Young-diagram inequalities for an SU(3) strip with four sites and one heptagon per cell

For each n ∈ ℤ, the sites aₙ, bₙ, cₙ and dₙ have three states (colours), P swaps two sites, and

H = Σₙ [P(aₙ, bₙ) + P(bₙ, cₙ) + P(aₙ, dₙ) + P(dₙ, cₙ₊₁) + P(cₙ, aₙ₊₁)].

Bound the ground-state energy per cell, e, in exact rationals.

Bounds and percentage ranges are rounded outwards (lower ends down, upper ends up), but values after ≈ are rounded to the nearest. The gap and percentages come from the printed bounds.

Averaged over n, let x = ⟨P(aₙ, bₙ) + P(bₙ, cₙ)⟩/2, y = ⟨P(aₙ, dₙ) + P(dₙ, cₙ₊₁)⟩/2 and z = ⟨P(cₙ, aₙ₊₁)⟩, so that e = 2x + 2y + z. A block here is two groups of sites, with one coupling inside each and one between them. The sum P(A) of all swaps in a group equals Σ(column − row) over the boxes of its Young diagram, which has at most three rows and is written by row lengths. The swaps across are P(A; B) = P(A ∪ B) − P(A) − P(B), and α⊗β → γ gives the diagrams of A, B and A ∪ B. A block's lowest level, averaged over its images under the lattice's symmetries, is a linear inequality on the means, and a linear program combines these.

Single bonds give x ≥ −1, y ≥ −1 and z ≥ −1, so e ≥ −2 − 2 − 1 = −5. Such blocks of three gain nothing in x, y and z alone.

Blocks of four sites:
- P(c₁, b₂, d₂; a₂) is least for [21]⊗[1] → [211], at −2 − 0 = −2, so x + y + z ≥ −2 (the last optimum had −3).
Then e = x + (x + y + z) + y ≥ −1 − 2 − 1 = −4. An optimal point is x = −1, y = −1, z = 0. Such blocks of five or six gain nothing in x, y and z alone.

Bring in the uncoupled p = ⟨P(bₙ, dₙ) + P(dₙ, bₙ₊₁)⟩/2, which must cancel in the end:
- 2P(b₁, d₁; a₁) − P(b₁, d₁) is least for [11]⊗[1] → [111], at 2(−3 + 1) − (−1) = −3, tied with [2]⊗[1] → [21], so 2x + 2y − p ≥ −3.
- P(d₁, a₂, c₂, d₂; b₂) is least for [22]⊗[1] → [221], at −2 − 0 = −2, tied with [31]⊗[1] → [311], so x + p ≥ −1.
- P(a₁, b₁, b₂, c₂; d₁) is least for [22]⊗[1] → [221], at −2 − 0 = −2, tied with [31]⊗[1] → [311], so y + p ≥ −1.
Then e = (x + y + z) + (2/5)(2x + 2y − p) + (1/5)(x + p) + (1/5)(y + p) ≥ −2 − 6/5 − 1/5 − 1/5 = −18/5 = −3.6. An optimal point is x = −4/5, y = −4/5, z = −2/5, p = −1/5.

All two-group blocks of up to six among seven consecutive sites (ordered a₁, b₁, c₁, d₁, a₂, …), with 15 unknowns, give e ≥ −3.5288 from 11 inequalities, a separate certificate that is not printed. The uncoupled p was picked with hindsight, by trying subsets of the means in this program's certificate.

From above, take products of antisymmetrized blocks. A swap is −1 inside one, and between blocks its mean is the chance of equal colours. Periods of 1, 2 and 3 cells were searched.
- Single sites, repeated every cell: give colour 1 to a₁, colour 2 to b₁, d₁ and colour 3 to c₁. Then x = 0, y = 0 and z = 0, so e ≤ 0.
- Pairs, repeated every cell: antisymmetrize a₁b₁ in colours {1, 2} and d₁c₂ in colours {1, 3}. Then x = (−1 + 1/4)/2 = −3/8, y = (1/4 − 1)/2 = −3/8 and z = 1/4, so e ≤ −5/4 = −1.25.
- Up to three sites, repeated every three cells: antisymmetrize a₁b₁d₁ in a singlet, c₁a₂b₂ in a singlet, c₂a₃d₃ in a singlet and d₂b₃c₃ in a singlet. Then x = (−3×1 + 3×1/3)/6 = −1/3, y = (−3×1 + 3×1/3)/6 = −1/3 and z = (−2×1 + 1/3)/3 = −5/9, so e ≤ −17/9 ≈ −1.8889.

Numerically, weighted clusters of 9 sites certify e ≥ −3.131 (0.3 s for the best cluster tried), and a matrix-product state of bond dimension 32 certifies e ≤ −2.609 (4 s). The gap between the rational bounds −3.5288 (from all two-group blocks) and −17/9 is 1.64, about 38% of the best upper bound's depth below the infinite-temperature energy of 5/3. By the numerical bounds, the rational lower bound's own error is 24 to 57% of that gap.

The matrix-product state has x = −0.549, y = −0.653, z = −0.205 and p = 0.100 (uncertified).

With coupling J on the z bonds, e = 2x + 2y + Jz. Leaving out the uncoupled pairs, the inequalities above give:

J | optimal x, y, z | e ≥
0 to 2 | −1, −1, 0 | −4
2 to 4 | −1, 0, −1 | −2 − J